Weighted clusters for the spin-1/2 Heisenberg model on a four-coordinated tetragonal net, J = (1, 0.4)

Spins 1/2 sit on an infinite four-coordinated tetragonal net. Its 3D cell has four sites (A1 to A4), and A4(0,0,1) is A4 shifted by (0,0,1) cells. Each cell's eight bonds form two symmetry classes:
class 1, J₁ = 1: A1–A4, A1–A4(0,0,1), A2–A3, A2–A3(0,0,1) (making chains)
class 2, J₂ = 0.4: A1–A2, A1–A3(0,−1,−1), A2–A4(1,0,1), A3–A4(1,1,0) (making chains)
H = Σ J Sᵢ·Sⱼ counts each bond once, with ħ = 1. Bound the ground-state energy per site, e.

Bounds are rounded outwards (lower ones down, upper ones up). Unless stated otherwise, gaps and percentages come from the printed numbers.

Let c₁, c₂ be the means of ⟨S·S⟩ over each class. Then e = c₁ + 0.4 c₂. Adding angular momenta shows 2c₁ ≥ −1 on a two-arm star (A1, A4, A4(0,0,1)) and 2c₁ + c₂ ≥ −5/4 on a three-arm star (A1, A2, A4, A4(0,0,1)). Multiplying by 0.1 and 0.4 and summing gives e ≥ −0.6000.

Any state bounds e from above. These repeat a unit along the given cell vectors, perhaps with commuting or disjoint gates on top, so that interval arithmetic can evaluate them on the infinite lattice.
optimized unit | repeated by | e ≤
eight unentangled spins | (1,1,0) (1,−1,−1) (0,0,1) | −0.35 + 10⁻⁶
eight spins with 16 commuting gates exp(−iθSᶻSᶻ), one a bond, in local axes | (1,1,0) (1,−1,−1) (0,0,1) | −0.4743
two 12-site clusters | (1,1,0) (1,−1,−1) (0,0,3) | −0.4593
one 16-site cluster joined by four 4-site gates | (1,1,0) (1,−1,−1) (0,0,2) | −0.4811

For Anderson's cluster bound, spread one cell's total couplings, 4 for c₁ and 1.6 for c₂, over the matching terms in a cluster, to make an operator W. Averaged over its symmetry copies, ⟨W⟩ = 4e in the ground state, so e ≥ λ/4 for its lowest eigenvalue λ. The weights can be tuned, and other terms added with weights that cancel over equivalent places, since neither changes that average. These are six of 50 clusters tried with tuned weights, each the best trade-off of bound and simplicity in its size range, except III, picked as a weaker contrast:
I, A1 with its four neighbours: A1, A4, A4(0,0,1), A2, A3(0,−1,−1)
II, A1 with its four neighbours and two further sites: A1, A4, A4(0,0,1), A2, A3(0,−1,−1), A1(0,0,1), A1(0,0,−1)
III, an octagon: A1, A2, A3, A1(0,1,1), A4(0,1,1), A3(−1,0,1), A2(−1,0,0), A4(0,0,1)
IV, A1 with its four neighbours and six further sites: A1, A4, A4(0,0,1), A2, A3(0,−1,−1), A1(0,0,1), A1(0,0,−1), A2(−1,0,0), A3(−1,−1,0), A2(−1,0,−1), A3(−1,−1,1)
V, A1 with its four neighbours and eight further sites: A1, A4, A4(0,0,1), A2, A3(0,−1,−1), A1(0,0,1), A1(0,0,−1), A3, A2(0,−1,−1), A2(−1,0,0), A3(−1,−1,0), A3(0,0,1), A2(0,−1,−2)
VI, an octagon with eight of its 16 neighbours: A1, A2, A3, A2(0,0,−1), A4(1,0,0), A3(0,−1,0), A2(0,−1,−1), A3(0,−1,−1), A1(0,0,1), A1(0,0,−1), A4(1,0,1), A4(1,0,−1), A2(0,−1,0), A3(0,0,1), A3(0,0,−1), A2(0,−1,−2)

The table has certified lower bounds on e, with the number of free weights in brackets. The gap is from a row's best bound to the best trial state's energy, relative to that energy's magnitude, 0.4811.
cluster | sites | bonds by class | equal weights | tuned weights | added pair terms | added four-site terms | gap | seconds
I | 5 | 2+2 | −0.5632 | none free | none free | none free | 17% | <0.1
II | 7 | 4+2 | −0.6321 | −0.5527 (1) | −0.5522 (2) | none free | 15% | <0.1
III | 8 | 4+4 | −0.7671 | none free | none free | none free | 59% | <0.1
IV | 11 | 4+6 | −0.5589 | −0.5361 (3) | −0.5249 (13) | −0.5247 (109) | 9.1% | 7
V | 13 | 8+4 | −0.5660 | −0.5308 (4) | −0.5207 (15) | not run | 8.2% | 2
VI | 16 | 8+8 | −0.5461 | −0.5375 (2) | −0.5157 (15) | not run | 7.2% | 19
On VI, tuned weights close 13% of the gap from −0.5461 and added pair terms 34%. The 7 sites of II beat the 8 of III by 0.2149.

Number the sites of V from 1 to 13. Each row's terms share its weight evenly.
for | terms | equal weight | mean in a ground state of that W | tuned weight
c₁ | 1–2, 1–3 | 1 | −0.310 | 2.52
c₁ | 2–7, 3–6 | 1 | −0.502 | 0.74
c₁ | 4–8, 5–9 | 1 | −0.475 | 0.37
c₁ | 4–12, 5–13 | 1 | −0.475 | 0.37
c₂ | 1–4, 1–5 | 0.8 | −0.235 | 1.25
c₂ | 2–11, 3–10 | 0.8 | −0.393 | 0.35
Equal weights let c₁ be −0.502 on 2–7 but −0.310 on the equivalent 1–2. Tuning gives these two terms the weights 0.37 and 1.3, and both means become −0.433 in a mixture of the tuned W's lowest states. For total Sᶻ = 1/2, 3/2, 5/2, 7/2, 9/2, W's lowest levels are −2.1230, −2.1230, −2.1230, −1.8310, −1.4995, and no other sector goes below the least of them. With these rounded weights, interval Cholesky factorization proves W ≥ −2.1230, so e ≥ −0.5308.

That optimum still tells apart operators that the lattice makes equivalent. Added terms equalize the sets (a), (b) and (c) in turn, each the best of up to four tried, using eight of the eleven further free weights.
set | added terms | mean just before its turn | weight
(a) | S·S on 1–12, 1–13 | 0.158 | −0.64
(a) | S·S on 2–4, 3–5 | 0.178 | 0.34
(a) | S·S on 6–9, 7–8 | 0.205 | 0.05
(a) | S·S on 6–10, 7–11 | 0.230 | 0.25
(b) | S·S on 1–8, 1–9 | 0.155 | −0.27
(b) | S·S on 1–10, 1–11 | 0.157 | −0.4
(b) | S·S on 2–5, 3–4 | 0.179 | 0.46
(b) | S·S on 6–12, 7–13 | 0.203 | 0.21
(c) | S·S on 1–6, 1–7 | 0.204 | −1.05
(c) | S·S on 2–3 | 0.216 | 0.84
(c) | S·S on 8–12, 9–13 | 0.250 | 0.21
The six earlier weights are now 3.24, 0.26, 0.26, 0.24, 1.43, 0.17. With this rounding, W ≥ −2.0841, so e ≥ −0.5211, a gain of 0.0097. With unrounded weights, the three steps bring 51%, 21% and 28% of the gain. The table's −0.5207 comes from a separate certificate, with all 15 free weights tuned to seven decimals.

The best lower bound is the table's entry for VI with added pair terms, whose certificate isn't printed. So −0.5157 ≤ e ≤ −0.4811, which is 0.1311 to 0.1657 below the unentangled state's −0.35. Quantum Monte Carlo on 1440 sites at temperature 1/40 gives an uncertified −0.4910 ± 0.0001, 71% of the way from the lower bound to the upper.
uncertified mean | optimum of cluster VI | best trial state | difference × coefficient in e
c₁ | −0.4261 | −0.4143 | 0.0118
c₂ | −0.2237 | −0.1670 | 0.0227
The last column adds up to 0.0345, which differs from cluster VI's gap of 0.0346 owing to rounding.

Retuning cluster V, without added terms, at other values of J₂ gives these bounds, beside its uncertified means:
J₂ | e ≥ | c₁ | c₂
−0.2 | −0.4876 | −0.46 | 0.13
0 | −0.4672 | −0.47 | 0.03
0.2 | −0.4906 | −0.46 | −0.16
0.6 | −0.5871 | −0.40 | −0.32
0.8 | −0.6556 | −0.36 | −0.37
1.2 | −0.8146 | −0.31 | −0.42
Used as a trial state at another J₂, the original ground state has energy e + (c₂)(J₂ − 0.4), which can't be below that row's bound. Since e ≤ −0.4811, J₂ = 1.2 gives c₂ ≥ (−0.8146 + 0.4811)/0.8 ≥ −0.417 and J₂ = 0 gives c₂ ≤ (−0.4672 + 0.4811)/(−0.4) ≤ −0.034.